Ising model on the centred square lattice, with J₁, J₂ and h

The infinite centred square lattice consists of the integer points (x, y), of type A where x + y is even and B where it is odd, with metric R² = x² + y². Each site has a spin σ = ±1, and H = Σ J σᵢσⱼ − Σ h σᵢ, counting each pair once, with couplings labelled by symmetry class.

class | R² | example | pairs per site
1 | 1 | (0,0) to (1,0), A–B | 2
2 | 2 | (0,0) to (1,1), A–A | 1

Bound the ground-state energy per site, E₀, for (J₁, J₂, h) = (−3, 2, 1), (1, 1, 5) and (3, 2, 1).

With spatial averages M = ⟨σ⟩ and C = ⟨σᵢσⱼ⟩, the energy per site is E = 2J₁C₁ + J₂C₂ − (1/2)hM_A − (1/2)hM_B. An inequality that holds in every state of a small cluster can be averaged over all the cluster's symmetry images. That makes it a linear constraint on these moments in any configuration, periodic or not. Below, a, b, c, … are the values on a cluster's sites, in order, and brackets give the classes of their pairs. Each step adds a constraint that the last optimum violates, and minimizes E again. The steps were picked from a wider search, with the final certificate known.

For (−3, 2, 1), E = −(1/2)M_A − (1/2)M_B − 6C₁ + 2C₂. Term by term, E ≥ −9 at the moments (M_A, M_B, C₁, C₂) = (1, 1, 1, −1).
On the pair a (0,0), b (1,1) [types AA; in class 2], L₁ = ⟨(1−a)(1−b)⟩ = 1 − 2M_A + C₂ ≥ 0. It was −2 at the last optimum; now linear programming gives E ≥ −17/2 at (0, 1, 1, −1).
On (0,0), (1,0) [types AB; in class 1], L₂ = ⟨(1+a)(1−b)⟩ = 1 + M_A − M_B − C₁ ≥ 0. It was −1; now E ≥ −8 at (0, 0, 1, −1).
On the right triangle a (0,0), b (1,0), c (1,1) [types ABA; ab, bc in class 1; ac in 2], ⟨(a−b+c)²⟩ = 3 − 4C₁ + 2C₂ ≥ 1, as the sum is odd, so L₃ = 1 − 2C₁ + C₂ ≥ 0. It was −2; now E ≥ −5 at (1, 1, 1, 1).
The certificate is E + 5 = (1/4)L₁ + (7/4)L₃ + (1/2)(1 − M_B) + (5/2)(1 − C₁), in which no term is negative. From above, a search of periodic cells suggests σ = +1 everywhere. Per cell 0 of 4 and 0 of 2 pairs are antiparallel, which matches the optimum, so E₀ = −5.
Relative to the ordering energy (a uniformly random configuration’s energy minus this one’s), 5, the gap went 80%, 70%, 60%, 0, and dropping one constraint reopens it to 60% (L₃). Dropping just L₁ costs nothing. For general couplings the multipliers are h/4 on L₁, (4J₂ − h)/4 on L₃, h/2 on (1 − M_B) and (h − 4J₁ − 4J₂)/2 on (1 − C₁). Varying h alone, the proof holds for 0 ≤ h ≤ 8.

For (1, 1, 5), E = −(5/2)M_A − (5/2)M_B + 2C₁ + C₂. With L₁ to L₃, E ≥ −6 at (1, 1, −1, 1).
On the sites of L₂, L₄ = ⟨(1−a)(1−b)⟩ = 1 − M_A − M_B + C₁ ≥ 0. It was −2; now E ≥ −7/2 at (0, 1, 0, −1).
The certificate is E + 7/2 = (1/4)L₁ + 2L₄ + (1/2)(1 − M_B) + (3/4)(1 + C₂). Take σ = −1 only at (0,0), with periods (2,0), (0,2) (4-site √2×√2 cell). Per cell 4 of 8 and 4 of 4 pairs are antiparallel, which matches the optimum, so E₀ = −7/2.
Relative to the ordering energy, 7/2, the gap went 71%, 0, and dropping one constraint reopens it to 71% (L₄). Dropping just L₁ costs nothing. The simpler choice of σ = +1 everywhere has moments (1, 1, 1, 1), so the certificate's nonzero term is 1 + C₂ = 2, and it lies (3/4)·2 = 3/2 above the lower bound.

For (3, 2, 1), E = −(1/2)M_A − (1/2)M_B + 6C₁ + 2C₂. With L₁ to L₄, E ≥ −8 at (0, 0, −1, −1).
On the sites of L₃, (a+b+c)² ≥ 1 gives L₅ = 1 + 2C₁ + C₂ ≥ 0. It was −2; now E ≥ −4 at (1, −1, −1, 1).
The certificate is E + 4 = (1/2)L₄ + 2L₅ + (3/2)(1 + C₁). Take σ = +1 on type A and σ = −1 on type B. Per cell 4 of 4 and 0 of 2 pairs are antiparallel, which matches the optimum, so E₀ = −4.
Relative to the ordering energy, 4, the gap went 100%, 0, and dropping one constraint reopens it to 25% (L₄) or 100% (L₅). For general couplings the multipliers are 0 on L₁, h/2 on L₄, J₂ on L₅ and (4J₁ − 4J₂ − h)/2 on (1 + C₁). Varying h alone, the proof holds for 0 ≤ h ≤ 4. Above 4 the structure is beaten by σ = −1 only at (0,0), with periods (2,0), (0,2) (4-site √2×√2 cell), with moments (0, 1, 0, −1).

The searches whose results were kept took 0.5 s.